He⁺ in a spherical cavity with a screening cloud: Temple and Lehmann bounds

In atomic units, H = −½∇² − 2/r + 1 − (4/27)r² acts in the 3D continuum region r < 1.5, with ψ = 0 at r = 1.5. The terms after the first two are the potential of a uniform cloud of charge −1 that fills the ball. Enclose E, the lowest level with ℓ = 1. Levels are counted within that sector.

Bounds, including intermediate ones, are rounded outwards (lower ones down, upper ones up). Gaps and percentages come from the printed numbers.

If E < ρ ≤ E₂, the second level, then (H − E)(H − ρ) ≥ 0. That gives Temple's E ≥ ⟨H⟩ − variance/(ρ − ⟨H⟩) whenever ⟨H⟩ < ρ. The terms 1 − (4/27)r² are at least 2/3. Removing the wall at r = 1.5 lowers every level, to the Coulomb level n = 1 + 2 = 3, so E₂ ≥ −2²/(2·3²) + 2/3 ≥ 0.4444. A share 0.19 of the kinetic energy holds −2/r above its level n = 2, −0.5/0.19. The other 0.81 sees the empty cavity, whose second level exceeds 13.26, so E₂ ≥ 0.81·13.26 − 0.5/0.19 + 2/3 ≥ 8.775. The tangent 2/r ≤ (5/8)/r² + 8/5 turns the empty cavity's Bessel order 3/2 into 1. That function's second positive zero exceeds 7.015, so E₂ ≥ 7.015²/4.5 − 8/5 + 2/3 ≥ 10.00. Take ρ = 10.

Put r = 1.5x and write the radial function as r f(x). On 0 < x < 1,
  Hf = [−2x f″ − 8f′ − (12 − 9x + 3x³)f]/(9x).
The measure is x⁴ dx, and f needs f(1) = 0. The first three basis functions are
  f₁ = 1 − x,  Hf₁ = −(4/9)/x + 7/3 − x − (1/3)x² + (1/3)x³
  f₂ = x − x²,  Hf₂ = −(8/9)/x + 8/9 + (7/3)x − x² − (1/3)x³ + (1/3)x⁴
  f₃ = x² − x³,  Hf₃ = −20/9 + (8/3)x + (7/3)x² − x³ − (1/3)x⁴ + (1/3)x⁵
i, j | ⟨fᵢ, fⱼ⟩ | ⟨fᵢ, Hfⱼ⟩ | ⟨Hfᵢ, Hfⱼ⟩
1, 1 | 1/105 | 23/756 | 31403/187110
1, 2 | 1/168 | 83/3780 | 135943/748440
2, 2 | 1/252 | 155/8316 | 1105331/4864860
1, 3 | 1/252 | 229/13860 | 911423/4864860
2, 3 | 1/360 | 1289/83160 | 269561/1081080
3, 3 | 1/495 | 373/27027 | 4538/15795

Alone, f₁ has ⟨H⟩ = 115/36 ≈ 3.19 and variance 7.418. Subtracting 7.418/6.81 ≈ 1.09 gives E ≥ 2.10.
The 2×2 secular equation 1485ε² − 23160ε + 53384 = 0 has roots 2.8121 and 12.784 (rounded up), so E ≤ 2.8121. Lehmann's vector, which maximizes the Temple bound, is near
  f = 22f₁ − 15f₂ = 22 − 37x + 15x²,
  Hf = (32/9)/x + 38 − 57x + (23/3)x² + (37/3)x³ − 5x⁴,
with ⟨H⟩ = 184055/65439 ≈ 2.812619 and variance 0.01452. Subtracting 0.01452/7.187 ≈ 0.002020 gives E ≥ 2.81059.
The 3×3 secular equation ε³ − 43.6002ε² + 444.042ε − 926.126 ≈ 0 has roots 2.8121, 11.090 and 29.699 (rounded up), so E ≤ 2.8121. Lehmann's vector is near
  f = 24f₁ − 15f₂ − f₃ = 24 − 39x + 14x² + x³,
  Hf = (8/3)/x + 404/9 − (185/3)x + (14/3)x² + 14x³ − (14/3)x⁴ − (1/3)x⁵,
with ⟨H⟩ ≈ 2.81413 and variance 0.02455. Subtracting 0.02455/7.186 ≈ 0.00342 gives E ≥ 2.81071.

More polynomials close the gap, which is given relative to Δ = E₂ − E ≈ 8.14:
functions | Ritz upper | Temple with Ritz's vector | Lehmann lower | gap/Δ | seconds
1 | 3.2 | 2.1 | 2.1 | 0.14 | 0.001
2 | 2.8121 | 2.8087 | 2.8107 | 1.7e-4 | 0.002
3 | 2.8121 | 2.8090 | 2.8107 | 1.7e-4 | 0.003
4 | 2.8117657 | 2.8117576 | 2.8117626 | 3.8e-7 | 0.005
6 | 2.811765303526 | 2.811765303305 | 2.811765303445 | 1.0e-11 | 0.007

The lower bound that each floor gives, with three functions (the last is min Hψ/ψ for a polynomial with one node):
floor | ρ | Lehmann
free atom | 0.4444 | no bound
shared kinetic energy | 8.775 | 2.81025
inverse-square tangent | 10 | 2.81074
local energy | 10.94 | 2.81131
At ρ = 10, raising the lower bound from 2.8107 to 2.811765303445 closes 76% of the 3-function gap.

The sector's lowest level of H + g/r is concave in g, with slope ⟨1/r⟩. Local-energy bounds put it above 2.94427 at g = 0.1, above 2.67864 at g = −0.1 and below 2.81177 at g = 0. The two chords give 1.3250 ≤ ⟨1/r⟩ ≤ 1.3313.